The spectral gap from a supersymmetric partner

(a) On the line let W = −e^(−x) + 1 + (1/2)e^x and H₋ = −d²/dx² + W² − W′. Bound the gap Δ above its ground state.
(b) As in (a), with W = −e^(−x) + 1 + e^x.
(c) As in (a), with W = −e^(−x) + 1 + (3/2)e^x.

Bounds are rounded outwards (lower ones down, upper ones up). Percentages come from the rounded numbers as printed.

(a) With Q = d/dx + W, H₋ = Q†Q annihilates the normalizable exp(−∫W). QQ† has the same spectrum without that zero, so Δ is the lowest level of H = QQ† = −d²/dx² + V, with V = W² + W′. Put y = e^(−x) > 0, so that y′ = −y and V = y² − y + 3/(2y) + 1/(4y²).

As H = H₋ + 2W′ and
  y(2W′ − 14/5) = 2y² − 14y/5 + 1 = 2(y − 7/10)² + 1/50 ≥ 0
the Bakry–Émery bound is Δ ≥ 14/5 = 2.8.

For real w(x), integrating ‖ψ′ + wψ‖² by parts gives H = A†A + U, with A = d/dx + w and U = V + w′ − w². As A†A ≥ 0, Δ ≥ inf U, and a number lies under U if the difference can be written with no negative term.

With w = ky + b + a/y, U = (1 − k²)y² − (2bk + k + 1)y − 2ak − b² + (−2ab + a + 3/2)/y + (1/4 − a²)/y², and inf U is largest near a = 0.500, b = 0.606 and k = −1.00. For w = −y + 1/2 + 1/(2y),
  w′ = y + 1/(2y) and w² = y² − y − 3/4 + 1/(2y) + 1/(4y²)
  U = y + 3/4 + 3/(2y)
  y(U − 19/6) = y² − 29y/12 + 3/2 = (y − 29/24)² + 23/576 ≥ 0
so Δ ≥ 19/6 > 3.16.

No orthogonality is needed for an upper bound on the partner. Take ψ = φ = y^(5/2) e^(−2y), so that ψ′/φ = 2y − 5/2. Averaging over the normalized φ², ⟨yⁿ⁺¹⟩/⟨yⁿ⟩ = (n + 5)/4, so ⟨1/y²⟩ = 4/3, ⟨1/y⟩ = 1, ⟨y⟩ = 5/4 and ⟨y²⟩ = 15/8. Then
  kinetic = ⟨4y² − 10y + 25/4⟩ = 15/2 − 25/2 + 25/4 = 5/4
  potential = ⟨y² − y + 3/(2y) + 1/(4y²)⟩ = 15/8 − 5/4 + 3/2 + 1/3 = 59/24
and Δ ≤ 5/4 + 59/24 = 89/24 < 3.71.

So 3.16 ≤ Δ ≤ 3.71, a gap of 15% of Δ itself. Numerically (uncertified) Δ ≈ 3.601. On the same scale the lower bounds 2.80 and 3.16 miss it by 22% and 12%, and the upper by 3.0%.

(b) Put y = e^(−x) > 0, so that y′ = −y and V = y² − y − 1 + 3/y + 1/y².

As H = H₋ + 2W′ and
  y(2W′ − 4) = 2y² − 4y + 2 = 2(y − 1)² ≥ 0
the Bakry–Émery bound is Δ ≥ 4.

With w = ky + b + a/y, U = (1 − k²)y² − (2bk + k + 1)y − 2ak − b² − 1 + (−2ab + a + 3)/y + (1 − a²)/y², and inf U is largest near a = 1.00, b = 0.679 and k = −1.00. For w = −y + 2/3 + 1/y,
  w′ = y + 1/y and w² = y² − 4y/3 − 14/9 + 4/(3y) + 1/y²
  U = 4y/3 + 5/9 + 8/(3y)
  y(U − 193/45) = 4y²/3 − 56y/15 + 8/3 = (4/3)(y − 7/5)² + 4/75 ≥ 0
so Δ ≥ 193/45 > 4.28.

Take ψ = φ = y³ e^(−2y), so that ψ′/φ = 2y − 3. Averaging over the normalized φ², ⟨yⁿ⁺¹⟩/⟨yⁿ⟩ = (n + 6)/4, so ⟨1/y²⟩ = 4/5, ⟨1/y⟩ = 4/5, ⟨y⟩ = 3/2 and ⟨y²⟩ = 21/8. Then
  kinetic = ⟨4y² − 12y + 9⟩ = 21/2 − 18 + 9 = 3/2
  potential = ⟨y² − y − 1 + 3/y + 1/y²⟩ = 21/8 − 3/2 − 1 + 12/5 + 4/5 = 133/40
and Δ ≤ 3/2 + 133/40 = 193/40 < 4.83.

So 4.28 ≤ Δ ≤ 4.83, a gap of 12% of Δ itself. Numerically (uncertified) Δ ≈ 4.727. On the same scale the lower bounds 4.00 and 4.28 miss it by 15% and 9.5%, and the upper by 2.2%.

(c) Put y = e^(−x) > 0, so that y′ = −y and V = y² − y − 2 + 9/(2y) + 9/(4y²).

As H = H₋ + 2W′ and
  y(2W′ − 39/8) = 2y² − 39y/8 + 3 = 2(y − 39/32)² + 15/512 ≥ 0
the Bakry–Émery bound is Δ ≥ 39/8 > 4.87.

With w = ky + b + a/y, U = (1 − k²)y² − (2bk + k + 1)y − 2ak − b² − 2 + (−2ab + a + 9/2)/y + (9/4 − a²)/y², and inf U is largest near a = 1.50, b = 0.719 and k = −1.00. For w = −y + 2/3 + 3/(2y),
  w′ = y + 3/(2y) and w² = y² − 4y/3 − 23/9 + 2/y + 9/(4y²)
  U = 4y/3 + 5/9 + 4/y
  y(U − 31/6) = 4y²/3 − 83y/18 + 4 = (4/3)(y − 83/48)² + 23/1728 ≥ 0
so Δ ≥ 31/6 > 5.16.

Take ψ = φ = y^(7/2) e^(−2y), so that ψ′/φ = 2y − 7/2. Averaging over the normalized φ², ⟨yⁿ⁺¹⟩/⟨yⁿ⟩ = (n + 7)/4, so ⟨1/y²⟩ = 8/15, ⟨1/y⟩ = 2/3, ⟨y⟩ = 7/4 and ⟨y²⟩ = 7/2. Then
  kinetic = ⟨4y² − 14y + 49/4⟩ = 14 − 49/2 + 49/4 = 7/4
  potential = ⟨y² − y − 2 + 9/(2y) + 9/(4y²)⟩ = 7/2 − 7/4 − 2 + 3 + 6/5 = 79/20
and Δ ≤ 7/4 + 79/20 = 57/10 = 5.7.

So 5.16 ≤ Δ ≤ 5.70, a gap of 9.6% of Δ itself. Numerically (uncertified) Δ ≈ 5.601. On the same scale the lower bounds 4.87 and 5.16 miss it by 13% and 7.9%, and the upper by 1.8%.